Raising a 2-RDM bound without knowing the answer: 8 electrons in 8 orbitals of [CH₃O···H···AlH₂]⁻ with H1 0.97 Å from O and 2.84 Å from Al

The reacting complex [CH₃O···H···AlH₂]⁻, with H1 0.97 Å from O and 2.84 Å from Al, in a straight line. Bond lengths in Å: O–C 1.41; Al–H8 1.55. We keep 8 electrons in 8 localized RHF/6-31G orbitals, and freeze the other 26. Filled in the mean field: 1 = σ(O–C), 2 = σ(H1–O), 3 = σ(Al–H8), 4 = sp(Al). Empty: 5 = p(Al), 6 = σ*(Al–H8), 7 = σ*(O–C), 8 = σ*(H1–O).

H = Σ h_pq E_pq + ½ Σ (pq|rs)(E_pq E_rs − δ_qr E_ps), where E_pq = a_p†a_q + b_p†b_q, and a and b annihilate up and down electrons. Our bounds are for this finite model, defined by these rounded integrals, with h_pq = h_qp, (pq|rs) = (qp|rs) = (rs|pq) and all others zero. Repulsion integrals under 8 were replaced by their mean field. All energies are in millihartree.
h11 = −3155, h22 = −3413, h33 = −1737, h44 = −1643, h55 = −1340, h66 = −1191, h77 = −2000, h88 = −2087, h12 = −302, h13 = 5, h14 = −5, h17 = −398, h18 = 37, h23 = 10, h24 = 14, h27 = −58, h28 = 252, h34 = −92, h36 = 44, h38 = 36, h46 = −69, h47 = 33, h48 = −164, h68 = 42, h78 = 12
(11|11) = 781, (11|22) = 556, (11|33) = 107, (11|44) = 171, (11|55) = 126, (11|66) = 119, (11|77) = 685, (11|88) = 457, (22|22) = 856, (22|33) = 128, (22|44) = 219, (22|55) = 151, (22|66) = 142, (22|77) = 504, (22|88) = 698, (33|33) = 534, (33|44) = 233, (33|55) = 271, (33|66) = 448, (33|77) = 104, (33|88) = 147, (44|44) = 341, (44|55) = 278, (44|66) = 258, (44|77) = 164, (44|88) = 249, (55|55) = 312, (55|66) = 279, (55|77) = 123, (55|88) = 174, (66|66) = 416, (66|77) = 116, (66|88) = 163, (77|77) = 660, (77|88) = 419, (88|88) = 660
(12|12) = 34, (17|17) = 183, (18|18) = 20, (27|27) = 26, (28|28) = 174, (34|34) = 8, (35|35) = 16, (36|36) = 112, (45|45) = 43, (46|46) = 25, (48|48) = 21, (56|56) = 22, (78|78) = 16
(11|12) = 45, (11|17) = 88, (11|18) = 8, (11|24) = −20, (11|27) = 35, (11|28) = −128, (11|36) = 8, (11|38) = −8, (11|46) = −8, (11|47) = −13, (11|48) = 50, (11|78) = 16, (22|12) = 28, (22|17) = 156, (22|18) = −22, (22|24) = −18, (22|28) = −97, (22|36) = 10, (22|38) = −14, (22|47) = −8, (22|48) = 79, (22|78) = 13, (33|28) = 12, (33|34) = 12, (33|36) = −120, (33|38) = 9, (33|46) = 42, (33|48) = −25, (33|68) = −8, (44|17) = 12, (44|18) = −8, (44|28) = 29, (44|34) = 10, (44|36) = 25, (44|47) = 9, (44|48) = −19, (55|28) = 16, (55|34) = 13, (55|36) = 24, (55|46) = 13, (55|47) = 8, (55|48) = −28, (66|28) = 15, (66|34) = 9, (66|36) = −89, (66|46) = 27, (66|48) = −26, (77|12) = 28, (77|17) = 37, (77|18) = 9, (77|24) = −17, (77|27) = 26, (77|28) = −117, (77|36) = 8, (77|38) = −8, (77|46) = −8, (77|47) = −13, (77|48) = 44, (77|78) = 19, (88|17) = 119, (88|18) = −20, (88|36) = 13, (88|38) = −14, (88|48) = 71, (88|78) = 14
(12|17) = 13, (12|18) = −17, (12|27) = 26, (12|28) = −16, (12|78) = −16, (17|24) = −10, (17|28) = −69, (17|48) = 15, (17|78) = 10, (18|27) = −15, (18|28) = −16, (18|78) = 15, (24|28) = 24, (27|78) = −16, (28|78) = −11, (34|46) = 11, (35|45) = 14, (35|56) = 17, (36|46) = −9, (45|56) = 16, (45|58) = −9

We want a good lower bound on the energy E of the lowest singlet, and will compare with a trial state only at the end. The variational 2-RDM (two-electron reduced density matrix) lower bound, or bootstrap, is a semidefinite program. Its unknowns are the one- and two-body moments (expectation values), and it minimizes ⟨H⟩ under conditions that the true state meets. The moments that it finds, the minimizer, need not be those of any state. They can be taken real, and averaged over spin rotations and the changes of orbitals' signs that leave H unchanged. We start with the sum rules ⟨N⟩ = 8, ⟨E_pq N⟩ = 8⟨E_pq⟩ and ⟨S²⟩ = 0, and with ⟨O†O⟩ ≥ 0 for every O that removes two electrons (the P condition), adds two (Q) or moves one (G). At each step we try further conditions, going on to larger ones, up to a limit, if none gains much. We shortlist them by their results, and from that list keep the cheapest that gains at least three quarters as much as the best.

For orbital 1, say, α1 = a1†a1, β1 = b1†b1, α1′ = 1 − α1, n1 = E11, m1 = 2 − n1, S1 is its spin, and z1, s1 and d1 project on zero, single and double occupation. Numbers are computed in floating point unless they are called proved. Proved bounds are rounded outwards. Unproved energies and gains can be off by 1 in their last digit, as we round them so that they add up. Working uses the printed numbers, an expectation value given without working uses the unrounded moments, and a 0 may be a small number rounded.

Step 1. P, Q and G give −11873.589. We show a few of the moments, rounded, in units of 10⁻⁴.
moment | meaning | minimizer
m4 | holes in sp(Al) | 657
n5 | electrons in p(Al) | 638
n6 | electrons in σ*(Al–H8) | 255
m4n5 | holes in sp(Al) times electrons in p(Al) | 1235
m3n6 | holes in σ(Al–H8) times electrons in σ*(Al–H8) | 483
m1n7 | holes in σ(O–C) times electrons in σ*(O–C) | 387
S4·S5 | spin correlation of sp(Al) and p(Al) | −22
S1·S2 | spin correlation of σ(O–C) and σ(H1–O) | −18
S1·S7 | spin correlation of σ(O–C) and σ*(O–C) | −18
E54² | a pair from sp(Al) to p(Al) | −3237
E63² | a pair from σ(Al–H8) to σ*(Al–H8) | −2121
E71² | a pair from σ(O–C) to σ*(O–C) | −1854

Erdahl's T2 condition is ⟨O†O + OO†⟩ ≥ 0 for any sum O of products of a creator followed by two annihilators. The three-body terms cancel. The negative eigenvalues of the whole T2 matrix, over spin orbitals, add up to −7950 in those units, with most weight on products of the orbitals 4†36 (5%), 5†28 (3%), 4†35 (2%) and 5†45 (2%).

To find the numbered tests, we scan thousands of simple inequalities at the minimizer, and pick a few that it breaks, favouring short ones with a large estimated gain.

(1) W = S2·S8 − S1·S8 vanishes unless σ*(H1–O) has an unpaired electron. If only orbital 2 has one too, W ≥ −¾, and if only 1 has, W ≥ −¼. If both have, W is 0 in the quartet and ±½√3 in the doublets. So, rounding down, W ≥ −⅞ s8.
⟨⅞ s8 + S2·S8 − S1·S8⟩ = ⅞(15) + (−12) − 10 ≈ −8.9, which is impossible.

(2) An odd number of electrons in σ(Al–H8), p(Al) and σ*(Al–H8) leaves a net spin. With Y = m3 − n5 − n6 + 1 and T = S3 + S5 + S6, Y + 2Tz is odd, so its square is at least 1, and averaging over rotations gives 3Y² + 4T² ≥ 3.
⟨Y²⟩ = ⟨1 + 3 m3 − n5 − n6 + 2 z3 + 2 d5 + 2 d6 − 2 m3n5 − 2 m3n6 + 2 n5n6⟩ = 10000 + 3(247) − 638 − 255 + 2(121) + 2(299) + 2(125) − 2(309) − 2(483) + 2(190) = 9734
⟨T²⟩ = ⟨¾ s3 + ¾ s5 + ¾ s6 + 2 S3·S5 + 2 S3·S6 + 2 S5·S6⟩ = ¾(5) + ¾(40) + ¾(4) + 2(0) + 2(0) + 2(0) ≈ 37
⟨3Y² + 4T² − 3⟩ = 3(9734) + 4(37) − 30000 = −650, which is impossible.

T1 is like T2, but for products of three annihilators.
(3) This tests the amplitude for moving an electron from sp(Al) to σ*(Al–H8) with the T1 operators u = a3a5b6 and v = a3a4b5, writing (u,v) for ⟨u†v + vu†⟩.
(u,u) = ⟨α3α5β6 + α3′α5′β6′⟩ = ⟨½ m3 − ¼ m3n5 − ¼ m3n6 + ¼ n5n6 + ⅓ S3·S5 − ⅓ S3·S6 − ⅓ S5·S6⟩ = ½(247) − ¼(309) − ¼(483) + ¼(190) + ⅓(0) − ⅓(0) − ⅓(0) = −27, which is already impossible
(v,v) = ⟨α3α4β5 + α3′α4′β5′⟩ = ⟨½ n5 + ¼ m3m4 − ¼ m3n5 − ¼ m4n5 + ⅓ S3·S4 − ⅓ S3·S5 − ⅓ S4·S5⟩ = ½(638) + ¼(323) − ¼(309) − ¼(1235) + ⅓(−5) − ⅓(0) − ⅓(−22) ≈ 19.4
(u,v) = ⟨a5†b6†b5a4⟩ = ⟨⅙ E64n5 + ⅓ E54E65⟩ = ⅙(−13) + ⅓(−55) = −20.5
For O = 2u + v, (O,O) = 4(−27) + 19.4 + 4(−20.5) ≈ −171, which is impossible.

T2′ extends T2 by letting each of its two squares add its own single annihilators, on any of the same orbitals, to O. Braces limit O to some orbitals. Three sets in braces give the orbitals for each of O's three factors. Doublet or quartet limits O to that spin. We can ask that a few orbitals have a positive reduced density matrix, with only the electron numbers and spins that the other orbitals can complete. Its higher moments are new unknowns, shared with any other condition on those orbitals. Occupation probabilities are only the diagonal of a density matrix: each pattern of up and down electrons on the orbitals gets a nonnegative probability. The Brillouin conditions are ⟨[H, E_pq]⟩ = 0, which holds in any eigenstate.
A condition's cost is its number of Lagrange multipliers: one for an equation or inequality, and r(r + 1)/2 for each spin block with r rows, which makes 6304 for P, Q and G. Its least eigenvalue is that of its matrix at the current minimizer, in the moments' units, with a row for each distinct product of operators. Its gain is the rise in the bound when we add it and solve again. A density matrix has a row for each allowed state. Higher moments are chosen to make the least eigenvalue as large as possible, even where kept conditions share them.
To search for good orbitals for a type of condition, we estimate the gains of many choices, solve with up to three of the most promising, and list the best. Other candidates may just take the orbitals of a numbered test. In all we solve with 17 conditions, and list 11.
condition | cost | least eigenvalue | gain
(2) alone | 1 | – | 0.392
(3) with any coefficients | 3 | −35 | 0.508
Brillouin conditions | 28 | – | 0.000
T2 on {3,4} | 39 | −5.6 | 0.046
(2) for every choice of orbitals | 56 | – | 0.536
T2′ on {3,4} | 81 | −5.6 | 0.046
density matrix of {3,4,6} | 105 | −4.2 | 1.545
density matrix of {1,2,8} | 105 | −0.85 | 0.134
T2 on {3,4}†{3,4}{3,6} | 126 | −43 | 0.710
occupation probabilities of {3,4,5,6} | 136 | −0.43 | 0.444
quartet T2 on {3,4,5,7}†{3,5,6}{4,5,6} | 300 | −50 | 1.236
Nothing comes from the Brillouin conditions, since P, Q and G are the same in any orbitals, so that no rotation of the minimizer can lower its energy. We keep the density matrix of {3,4,6}, and the bound rises to −11872.044.

Step 2. From here on we mostly pick moments that have changed a lot, or that a test below depends on.
moment | meaning | last minimizer | minimizer
n7 | electrons in σ*(O–C) | 213 | 211
n8 | electrons in σ*(H1–O) | 187 | 185
m3m4 | holes in σ(Al–H8) times holes in sp(Al) | 323 | 47
m3n5 | holes in σ(Al–H8) times electrons in p(Al) | 309 | 67
E63E64 | electrons from σ(Al–H8) to σ*(Al–H8) and from sp(Al) to σ*(Al–H8) | 267 | 377

The negative eigenvalues of T1 add up to −1360, led by 457 (9%), 458 (8%), 128 (8%) and 248 (7%). Those of T2 add up to −5546, led by 7†28 (3%), 2†45 (2%), 8†17 (2%) and 8†28 (2%).

(4) An odd number of electrons in σ(O–C), σ(H1–O) and σ*(O–C) leaves a net spin. With Y = m1 + m2 − n7 − 1 and T = S1 + S2 + S7, Y + 2Tz is odd, so 3Y² + 4T² ≥ 3.
⟨Y²⟩ = ⟨1 − m1 − m2 + 3 n7 + 2 z1 + 2 z2 + 2 d7 + 2 m1m2 − 2 m1n7 − 2 m2n7⟩ = 10000 − 211 − 175 + 3(211) + 2(89) + 2(72) + 2(94) + 2(39) − 2(386) − 2(80) = 9903
⟨T²⟩ = ⟨¾ s1 + ¾ s2 + ¾ s7 + 2 S1·S2 + 2 S1·S7 + 2 S2·S7⟩ = ¾(33) + ¾(31) + ¾(24) + 2(−18) + 2(−18) + 2(10) = 14
⟨3Y² + 4T² − 3⟩ = 3(9903) + 4(14) − 30000 = −235, which is impossible.

(5) The spin of σ(O–C) can couple to σ*(H1–O) only while that holds one electron, and S1·S8 is −¾ in a singlet and ¼ in a triplet. So S1·S8 ≤ ¼ s8.
⟨¼ s8 − S1·S8⟩ = ¼(14) − 8 = −4.5, which is impossible.

We solve with 12 conditions, and list 8.
condition | cost | least eigenvalue | gain
(4) alone | 1 | – | 0.173
(5) alone | 1 | – | 0.034
occupation probabilities of {1,2,7,8} | 136 | −0.15 | 0.223
T1 on {2,7}{1,2,8}{1,7,8} | 181 | −17 | 0.738
density matrices of {1,5,8}, {1,7,8}, {2,4,8} and {2,7,8} | 420 | −1.9 | 1.131
T2 on {1,7,8} | 423 | −13 | 0.177
quartet T2 on {2,7,8}†{1,4,7,8}{2,4,7,8} | 465 | −19 | 0.903
T2 on {2,7,8}†{1,2,7}{1,2,8} | 1074 | −22 | 0.921
We keep the density matrices of {1,5,8}, {1,7,8}, {2,4,8} and {2,7,8}, and the bound rises to −11870.913.

Step 3.
moment | meaning | last minimizer | minimizer
m3 | holes in σ(Al–H8) | 223 | 220
m2m4 | holes in σ(H1–O) times holes in sp(Al) | 189 | 44
m3n6 | holes in σ(Al–H8) times electrons in σ*(Al–H8) | 417 | 418
m4n8 | holes in sp(Al) times electrons in σ*(H1–O) | 244 | 75
E21 | an electron from σ(O–C) to σ(H1–O) | 51 | 61

The negative eigenvalues of T1 add up to −690, led by 356 (7%), 248 (6%), 147 (6%) and 346 (6%). Those of T2 add up to −2841, led by 4†36 (3%), 3†28 (2%), 4†45 (2%) and 5†45 (2%).

(6) This tests the spins and occupations of σ(Al–H8), p(Al) and σ*(Al–H8) with the T1 operators u = a3a5b6 and v = b3a5a6.
(u,u) = ⟨α3α5β6 + α3′α5′β6′⟩ = ⟨½ m3 − ¼ m3n5 − ¼ m3n6 + ¼ n5n6 + ⅓ S3·S5 − ⅓ S3·S6 − ⅓ S5·S6⟩ = ½(220) − ¼(64) − ¼(418) + ¼(24) + ⅓(−1) − ⅓(−1) − ⅓(0) = −4.5, which is already impossible
(v,v) = ⟨β3α5α6 + β3′α5′α6′⟩ = ⟨½ m3 − ¼ m3n5 − ¼ m3n6 + ¼ n5n6 − ⅓ S3·S5 − ⅓ S3·S6 + ⅓ S5·S6⟩ = ½(220) − ¼(64) − ¼(418) + ¼(24) − ⅓(−1) − ⅓(−1) + ⅓(0) ≈ −3.8, which is already impossible
(u,v) = ⟨−a3†b6†b3a6⟩ = ⟨⅔ S3·S6⟩ = ⅔(−1) ≈ −0.7
For O = u + v, (O,O) = −4.5 + (−3.8) + 2(−0.7) = −9.7, which is impossible.

(7) An odd number of electrons in σ(Al–H8), p(Al) and σ*(Al–H8) leaves a net spin. With Y = m3 − n5 − n6 + 1 and T = S3 − S5 + S6, Y + 2Tz is odd, so 3Y² + 4T² ≥ 3.
⟨Y²⟩ = ⟨1 + 3 m3 − n5 − n6 + 2 z3 + 2 d5 + 2 d6 − 2 m3n5 − 2 m3n6 + 2 n5n6⟩ = 10000 + 3(220) − 550 − 230 + 2(104) + 2(272) + 2(112) − 2(64) − 2(418) + 2(24) = 9940
⟨T²⟩ = ⟨¾ s3 + ¾ s5 + ¾ s6 − 2 S3·S5 + 2 S3·S6 − 2 S5·S6⟩ = ¾(13) + ¾(6) + ¾(6) − 2(−1) + 2(−1) − 2(0) = 18.75
⟨3Y² + 4T² − 3⟩ = 3(9940) + 4(18.75) − 30000 = −105, which is impossible.

We solve with 23 conditions, and list 12. From a long list like this one we also drop some at random, but never the best of all.
condition | cost | least eigenvalue | gain
(7) alone | 1 | – | 0.052
(6) with any coefficients | 3 | −4.7 | 0.071
T2 on {1,2} | 39 | 2.6 | 0.000
density matrix of {3,5,6} | 105 | −0.32 | 0.097
occupation probabilities of {3,4,5,6} | 136 | −0.07 | 0.098
(7) for every choice of orbitals | 168 | – | 0.069
T1 on {3,6}{3,5,7}{4,5,6} | 396 | −8.8 | 0.146
quartet T2 on {1,2,7,8}†{1,4,7,8}{2,4,7,8} | 820 | −7.9 | 0.492
T2 on {2,7,8}†{1,2,7}{1,2,8} | 1074 | −5.8 | 0.240
T2 on {1,2,7,8} | 2380 | −7.7 | 0.371
T1 on {1,2,4,6,7,8} | 2695 | −16 | 0.766
T1 on {3,4,8}{2,3,5,7}{4,5,6,7} | 3063 | −13 | 0.225
We keep T1 on {1,2,4,6,7,8}, and the bound rises to −11870.147.

Step 4.
moment | meaning | last minimizer | minimizer
m3 | holes in σ(Al–H8) | 220 | 216
m1m4 | holes in σ(O–C) times holes in sp(Al) | 114 | 46
m4n7 | holes in sp(Al) times electrons in σ*(O–C) | 123 | 44
E43n5 | an electron from σ(Al–H8) to sp(Al), times electrons in p(Al) | −60 | −66
E71E82 | electrons from σ(O–C) to σ*(O–C) and from σ(H1–O) to σ*(H1–O) | 874 | 881

The negative eigenvalues of T1 add up to −392, led by 356 (10%), 345 (8%), 458 (8%) and 236 (8%). Those of T2 add up to −1640, led by 4†36 (3%), 3†28 (3%), 6†36 (3%) and 2†45 (3%).

(8) This tests the amplitude for moving an electron from σ(Al–H8) to sp(Al) with the T1 operators u = a3b5a6 and v = a4b5a6.
(u,u) = ⟨α3β5α6 + α3′β5′α6′⟩ = ⟨½ m3 − ¼ m3n5 − ¼ m3n6 + ¼ n5n6 − ⅓ S3·S5 + ⅓ S3·S6 − ⅓ S5·S6⟩ = ½(216) − ¼(48) − ¼(415) + ¼(24) − ⅓(0) + ⅓(−1) − ⅓(0) ≈ −2.1, which is already impossible
(v,v) = ⟨α4β5α6 + α4′β5′α6′⟩ = ⟨½ m4 − ¼ m4n5 − ¼ m4n6 + ¼ n5n6 − ⅓ S4·S5 + ⅓ S4·S6 − ⅓ S5·S6⟩ = ½(560) − ¼(1055) − ¼(56) + ¼(24) − ⅓(−2) + ⅓(−3) − ⅓(0) ≈ 7.9
(u,v) = ⟨−a4†a3 + a4†a3β5 + a4†a3α6⟩ = ⟨−½ E43 + ⅓ E43n5 + ⅙ E43n6 + ⅙ E53E45 − ⅙ E63E46⟩ = −½(23) + ⅓(−66) + ⅙(88) + ⅙(23) − ⅙(−42) = −8
For O = 2u + v, (O,O) = 4(−2.1) + 7.9 + 4(−8) = −32.5, which is impossible.

We solve with 15 conditions, and list 11.
condition | cost | least eigenvalue | gain
T1 on {5}{6}{3,4} | 13 | −8.9 | 0.054
T1 on {3,4,5,6} | 220 | −9.7 | 0.110
density matrix of {3,4,5,6} | 945 | −0.26 | 0.148
density matrices of {2,3,4,8} and {3,4,5,6} | 1890 | −0.38 | 0.213
T2′ on {3,4,5,6} | 2928 | −11 | 0.126
quartet T2 on {3,4,5,6,7,8}†{2,4,5,6,8}{3,4,5,6,8} | 4095 | −11 | 0.151
T1 on {3,5,8}{2,4,5,6,7,8}{3,4,5,6,7,8} | 4501 | −13 | 0.215
T1 on {1,2,3,4,5,6,8} | 6958 | −12 | 0.256
quartet T2 on {1,3,4,5,6,7,8}†{2,4,5,6,7,8}{3,4,5,6,7,8} | 10878 | −12 | 0.181
all of T1 | 15792 | −13 | 0.329
T2 on {2,3,4,5,6,7}†{1,3,4,5,6}{1,3,4,5,6,7} | 26250 | −25 | 0.115
We keep T1 on {1,2,3,4,5,6,8}, and the bound rises to −11869.891.

We stop here, as the conditions' gains have become small next to their total so far.

How much is still missing? The bound has risen by 3.698, while the sum of T2's negative eigenvalues, in units of 10⁻³, has gone from −795 to −116. But that sum can't see what T2 itself misses, so a small one doesn't mean a small gap. To know, we need an upper bound.
A configuration lists the number of electrons in each orbital. The upper bound comes from a trial state, here the lowest singlet eigenvector, at −11869.320. Its main configurations, with their weights rounded down, are 22220000 94.6%, 22202000 2.4%, 22020200 0.92%, 02220020 0.79%, 20220002 0.58%, 11220011 0.20%. So the gap was 4.269 and is now 0.571, with 87% of it closed.

These four additions cost 10178. Leaving out each addition in turn would lose 0.145, 0.010, 0.585 and 0.256. For comparison, P, Q and G would leave 0.651 with all of T1 at a cost of 15792, or 0.033 with all of T2′ at a cost of 164856.

For the conditions that we kept, the Lagrange multipliers write H as a constant plus terms with nonnegative expectation values (a sum-of-squares certificate, too long to print). Rounding them and the trial state, checking in exact arithmetic and rounding the result outwards proves −11869.891 ≤ E ≤ −11869.320.
Evaluating the certificate in the trial state shows where the remaining gap is, rounded so as to add up: 0.017 in P, 0.050 in Q, 0.251 in G, 0.007 in the density matrix of {3,4,6}, 0.039 in the density matrices of {1,5,8}, {1,7,8}, {2,4,8} and {2,7,8}, 0.133 in T1 on {1,2,4,6,7,8} and 0.074 in T1 on {1,2,3,4,5,6,8}.